7 to 81 fermions held together by an exponential well in two dimensions

N identical fermions move in the two-dimensional continuum at zero total momentum, with H = Σpᵢ²/2m + Σv(rᵢⱼ) over all pairs and v(r) = −4 exp(−r). Units are ħ = m = 1. They have four spin states. Bound the bottom E of the spectrum when these hold 2 + 2 + 2 + 1, 3 + 3 + 2 + 2, 8 + 8 + 8 + 8 or 21 + 20 + 20 + 20 particles.

Bounds are rounded outwards (lower ones down, upper ones up), with each boson energy in the summary rounded up. Gaps come from the printed numbers.

Pairs. At zero total momentum H is the sum over pairs of ap² + v with a = 2/N (Hall–Post), so an even pair is above that operator's lowest even level, and an odd pair above its lowest odd one (0 if there is none). Even pairs outnumber odd ones by at most Σ(column − row) over the Young diagram whose columns are the spin populations.
Stars. H is also half the sum, over each choice of a central particle, of the others moving independently around it in ap² + v with a = 1/(N − 1) (Lévy-Leblond). They must fill its levels by Pauli's rule. Let Fₙ be the sum of the lowest n states; labels such as 1p count the levels within a partial wave. A spin state with n particles then contributes [(N − n)Fₙ + nFₙ₋₁]/2.
Upper bounds come from determinants of oscillator orbitals, the lowest being exp(−r²/2s), filled in the order x, y, xx, xy, …. With Q quanta, their internal kinetic energy is (Q + (N − 1))/2s, and their potential energy is a sum of Talmi integrals Iₖ, the means of v in the densities r²ᵏ exp(−r²/2s). As v is concave in r², any tangent α + λr² lies above it, and that solvable problem bounds E from the same side (envelope theory).

N = 2 + 2 + 2 + 1. At a = 2/7 the even and odd levels are at least −1.699 and −0.647. The diagram gives 6, so on average at least 7.5 of the 21 pairs are odd, and E ≥ 13.5 × (−1.699) + 7.5 × (−0.647) ≥ −27.79. At a = 1/6 the lowest states are at or above −2.000 (1s) and −1.008 (1p ×2), so E ≥ 7.5 F₂ + 6 F₁ = 7.5 × (−3.008) + 6 × (−2.000) ≥ −34.56. The determinant has Q = 3 and ⟨H⟩ = 4.5/s + (51/4)I₀ + 6I₁ + (9/4)I₂. At s = 0.333, I₀, I₁, … ≈ −2.073, −1.455, −1.112, so ⟨H⟩ ≈ 13.51 − 37.66 and E ≤ −24.15. The tangent at r = 0.935 has α ≈ −2.3045 and λ ≈ 0.83976, so E ≤ 21α + 9√(14λ) ≤ −17.53.

N = 3 + 3 + 2 + 2. At a = 1/5 the even and odd levels are at least −1.901 and −0.885. The diagram gives 5, so at least 20 of the 45 pairs are odd, and E ≥ 25 × (−1.901) + 20 × (−0.885) ≥ −65.23. At a = 1/9 the lowest states are at or above −2.209 (1s) and −1.279 (1p ×2), so E ≥ 7 F₃ + 11 F₂ + 2 F₁ = 7 × (−4.767) + 11 × (−3.488) + 2 × (−2.209) ≥ −76.16. The determinant has Q = 6 and ⟨H⟩ = 7.5/s + (87/4)I₀ + (33/2)I₁ + (27/4)I₂. At s = 0.258, I₀, I₁, … ≈ −2.2285, −1.6302, −1.2866, so ⟨H⟩ ≈ 29.07 − 84.05 and E ≤ −54.98. The tangent at r = 0.874 has α ≈ −2.3985 and λ ≈ 0.95487, so E ≤ 45α + 15√(20λ) ≤ −42.38.

N = 8 + 8 + 8 + 8. At a = 1/16 the even and odd levels are at least −2.478 and −1.646. The diagram gives −64, so at least 280 of the 496 pairs are odd, and E ≥ 216 × (−2.478) + 280 × (−1.646) ≥ −997. At a = 1/31 the lowest states are at or above −2.745 (1s), −2.031 (1p ×2), −1.627 (2s), −1.505 (1d ×2) and −1.230 (2p ×2), so E ≥ 48 F₈ + 16 F₇ = 48 × (−13.904) + 16 × (−12.674) ≥ −871. The determinant has Q = 56 and ⟨H⟩ = 43.5/s + ⟨V⟩. At s = 0.137, ⟨H⟩ ≈ 317.52 − 961.51 and E ≤ −643. The tangent at r = 0.825 has α ≈ −2.476 and λ ≈ 1.062, so E ≤ 496α + 87√(64λ) ≤ −510.

N = 21 + 20 + 20 + 20. At a = 2/81 the even and odd levels are at least −2.842 and −2.173. The diagram gives −660, so at least 1950 of the 3240 pairs are odd, and E ≥ 1290 × (−2.842) + 1950 × (−2.173) ≥ −7904. At a = 1/80 the lowest states are at or above −3.058 (1s), −2.499 (1p ×2), −2.159 (2s), −2.070 (1d ×2), −1.819 (2p ×2), −1.716 (1f ×2), −1.575 (3s), −1.520 (2d ×2), −1.415 (1g ×2), −1.330 (3p ×2), −1.259 (2f ×2) and −1.155 (1h ×2), so E ≥ 30 F₂₁ + 102 F₂₀ + 30 F₁₉ = 30 × (−36.358) + 102 × (−35.203) + 30 × (−34.048) ≥ −5703. The determinant has Q = 265 and ⟨H⟩ = 172.5/s + ⟨V⟩. At s = 0.0836, ⟨H⟩ ≈ 2063.4 − 6411.3 and E ≤ −4347. The tangent at r = 0.799 has α ≈ −2.518 and λ ≈ 1.126, so E ≤ 3240α + 345√(162λ) ≤ −3498.

Summary. The first bound puts every pair in the even level. The gap is between the best lower bound and the upper one, relative to the size of the lower bound.
N | no Pauli rule | parity | stars | upper bound | gap
2 + 2 + 2 + 1 | −35.68 | −27.79 | −34.56 | −24.15 | 13% (parity)
3 + 3 + 2 + 2 | −85.55 | −65.23 | −76.16 | −54.98 | 16% (parity)
8 + 8 + 8 + 8 | −1230 | −997 | −871 | −643 | 26% (stars)
21 + 20 + 20 + 20 | −9209 | −7904 | −5703 | −4347 | 24% (stars)
Subtracting the energy of a Gaussian state of as many bosons proves that antisymmetry costs at least −27.79 + 35.20 = 7.41 for N = 7, −65.23 + 84.69 = 19.46 for N = 10, −871 + 1223 = 352 for N = 32 and −5703 + 9183 = 3480 for N = 81.